Is there a gap in a chain that penalizes one entangled pair state?

Each site of an infinite chain has the states |0⟩, |1⟩, |2⟩, |3⟩, and H = Σhᵢ, where hᵢ acts on 2 consecutive sites as P₁, the projector on
P₁: 2|03⟩ + 2|11⟩ − 3|20⟩ − 3|32⟩
Bound Δ, the infimum of the positive spectrum over all finite defects and domain walls between zero-energy states.

All bounds are rounded outwards (lower ones down, upper ones up). The percentage after “at least” comes from the printed bounds, and is rounded down.

Up to period 3, the repeating patterns on which no term acts are 0, 2, 3, 01, 12, 13, 001, 013, 021, 023, 122, 123 and 133.

Upper bounds. H maps a finite defect in such patterns only to other shapes and positions of it, and any positive level among these is at least Δ (z is the Bloch phase per step, tried at ±1). A search of hundreds of defects for low levels gave these examples:
- …000 3 222…, …000 11 222… and …000 20 222… form a closed class, which travels in steps of 1. On it 26H = [[13−6z−6z⁻¹,4−6z⁻¹,−6+9z⁻¹], [4−6z,4,−6], [−6+9z,−6,9]]. At z = 1 there are 2 zero modes, and the next level is 7/13.
- …333 2 000…, …333 03 000… and …333 11 000… form a closed class, which travels in steps of 1. On it 26H = [[18+9z+9z⁻¹,−6−6z⁻¹,−6−6z⁻¹], [−6−6z,4,4], [−6−6z,4,4]]. At z = −1 there are 2 zero modes, and the next level is 4/13.

On 3 sites, h₁+h₂ splits the strings on which it acts into connected classes:
003 011 020 032 112 202 322 (and 1 more with this spectrum): [[4,4,−6,−6,0,0,0], [4,4,−6,−6,0,0,0], [−6,−6,9,9,0,0,0], [−6,−6,9,13,4,−6,−6], [0,0,0,4,4,−6,−6], [0,0,0,−6,−6,9,9], [0,0,0,−6,−6,9,9]]/26, eigenvalues 0 (×5), 10/13, 16/13
030 110 200 303 311 320 332: [[4,4,−6,0,0,−6,0], [4,4,−6,0,0,−6,0], [−6,−6,9,0,0,9,0], [0,0,0,4,4,−6,−6], [0,0,0,4,4,−6,−6], [−6,−6,9,−6,−6,18,9], [0,0,0,−6,−6,9,9]]/26, eigenvalues 0 (×5), 17/26, 35/26
031 103 111 120 132 201 321: [[4,0,4,0,0,−6,−6], [0,4,4,−6,−6,0,0], [4,4,8,−6,−6,−6,−6], [0,−6,−6,9,9,0,0], [0,−6,−6,9,9,0,0], [−6,0,−6,0,0,9,9], [−6,0,−6,0,0,9,9]]/26, eigenvalues 0 (×5), 11/13, 15/13

Lower bounds. Let εₘ be the least nonzero level of m consecutive terms with open ends. Terms more than 1 apart commute, so their products are ≥ 0, and ‖h‖ ≤ 1. Squaring the block and adding its translates, as Knabe did, then gives Δ ≥ (mεₘ − 1)/(m − 1). A semidefinite program also finds a γ for which H² − γH splits into positive m-term pieces and positive distant products, so Δ ≥ γ.
m | largest matrix | εₘ ≥ | in the class of | Knabe | unknowns in the program | γ | seconds
2 | 7 | 17/26 | 030 | 4/13 | 1 | 4/13 | 0.01
3 | 28 | 0.5104 | 0300 | 0.2656 | – | not run | 0.01
4 | 58 | 0.4399 | 03000 | 0.2532 | – | not run | 0.05
5 | 232 | 0.4004 | 030000 | 0.2505 | – | not run | 0.3

A short certificate, checked exactly, is M = {h₁,h₂} + (9/26)h₁ + (9/26)h₂ ≥ 0, with h² = h. The anticommutators have total weight 1 at distance 1, as in H², and farther terms commute and have products ≥ 0. So the translates of M add up to at most H² − (4/13)H, and Δ ≥ 4/13. On each class of connected states on which a term acts, M is
003 011 020 032 112 202 322 (and 1 more with this spectrum): eigenvalues 0 (×5), 15/169, 120/169
030 110 200 303 311 320 332: eigenvalues 0 (×6), 315/338
031 103 111 120 132 201 321: eigenvalues 0 (×5), 55/338, 15/26

The certificate meets the last defect's level, so Δ = 4/13 exactly. The level ε₅ exceeds Δ by at least 30%.